Model of an ion on its first red and second blue sidebands: bounds on ⟨σz⟩

A doublet (σz = ±1, σ₊ = σ₋† = |↑⟩⟨↓|) couples to an untruncated oscillator a. In units of a's quantum,
H = a†a + 1.5σz + 0.4(aσ₊ + a†σ₋) + 0.25(a†²σ₊ + a²σ₋).
Enclose ⟨σz⟩ in the lowest of the states that H connects to |0,↓⟩ (no quanta).

Bounds are rounded outwards (lower ones down, upper ones up), and pivots are rounded down. Widths come from the printed numbers.

aσ₊ annihilates |0,↓⟩, and a†²σ₊ and a†σ₋ alternately generate |0,↓⟩, |2,↑⟩, |3,↓⟩, |5,↑⟩, |6,↓⟩, …. In this chain d(n) = ⟨n|H|n⟩ and β(n) = ⟨n−1|H|n⟩², counting sites from 0.
|3j,↓⟩: d(2j) = 3j − 1.5, β(2j) = 0.16(3j).
|3j+2,↑⟩: d(2j+1) = (3j+2) + 1.5 = 3j + 3.5, β(2j+1) = 0.0625(3j+2)(3j+1).
Thus d = −1.5, 3.5, 1.5, 6.5, 4.5, 9.5, 7.5, 12.5, … and β = 0, 0.125, 0.48, 1.25, 0.96, 3.5, 1.44, 6.875, ….

The lowest state is a trial state for H + εσz, whose lowest level therefore obeys E(ε) ≤ E(0) + ε⟨σz⟩. So E(0) is needed from above, and E(±ε) from below. The state ψ = (200, −15, 4) has Σψ² = 40241 and Σdψ² = −60000 + 787.5 + 24 = −59188.5, and the links subtract 2(3000√0.125 + 60√0.48) ≥ 2204.4, so ⟨H⟩ ≤ (−59188.5 − 2204.4)/40241 ≤ −1.5256. Its own value of σz, (−40000 + 225 − 16)/40241 ≈ −0.989, is no bound.

For ε = 0.05, d(2j) = 3j − 1.55 and d(2j+1) = 3j + 3.55. For any weight q > 0, a link can lower the energy by at most qψ(n)² + (β/q)ψ(n−1)², by a completed square. So H ≥ diag R, with R(n) = d(n) − q(n) − β(n+1)/q(n+1) and q(0) = 0. The weights q(2j) = 0.625(3j) and q(2j+1) = 0.625(3j+2) give
R(2j) = 3j − 1.55 − 0.625(3j) − 0.1(3j+1) = 0.825j − 1.65,
R(2j+1) = 3j + 3.55 − 0.625(3j+2) − 0.256 = 1.125j + 2.044.
Beyond site 3, R(n) ≥ R(4) = 0 ≥ x = −1.5754, so there the pivots of H − x, eliminated inwards by p(n) = d(n) − x − β(n+1)/p(n+1), are at least q(n). From q(4) = 3.75, rounding down:
p(3): 8.1254 − 0.96/3.75 → 7.8694
p(2): 3.0254 − 1.25/7.8694 → 2.8665
p(1): 5.1254 − 0.48/2.8665 → 4.9579
p(0): 0.0254 − 0.125/4.9579 → 0.0001
All are positive, so E(0.05) ≥ −1.5754.

For ε = −0.05, d(2j) = 3j − 1.45 and d(2j+1) = 3j + 3.45. The same q gives R(2j) = 0.825j − 1.55 and R(2j+1) = 1.125j + 1.944. Beyond site 3, R(n) ≥ R(4) = 0.1 ≥ x = −1.4764, and from q(4) = 3.75:
p(3): 7.9264 − 0.96/3.75 → 7.6704
p(2): 3.0264 − 1.25/7.6704 → 2.8634
p(1): 4.9264 − 0.48/2.8634 → 4.7587
p(0): 0.0264 − 0.125/4.7587 → 0.0001
So E(−0.05) ≥ −1.4764.

Hence ⟨σz⟩ ≥ (−1.5754 + 1.5256)/0.05 = −0.996 and ⟨σz⟩ ≤ (−1.5256 + 1.4764)/0.05 = −0.984. With more digits in the energies:
last site kept | ε | lower | upper | width/range of σz
1 | ±0.1 | −1.003 | −0.975 | 0.014
1 | ±0.01 | −1.13 | −0.85 | 0.14
1 | ±0.001 | −2.32 | 0.34 | 1.3
3 | ±0.1 | −0.98989 | −0.98898 | 4.6e-4
3 | ±0.01 | −0.98966 | −0.98925 | 2.1e-4
3 | ±0.001 | −0.9911 | −0.9878 | 0.0017
6 | ±0.1 | −0.98987 | −0.98900 | 4.4e-4
6 | ±0.01 | −0.989498 | −0.989411 | 4.4e-5
6 | ±0.001 | −0.9894592 | −0.9894503 | 4.5e-6

The curvature −E″(0) ≈ 0.0086 adds about 0.0086|ε| to the width at small ε, while errors in the energies are divided by |ε|. From the row with last site 6 and ε = ±0.001, −0.9894592 ≤ ⟨σz⟩ ≤ −0.9894503.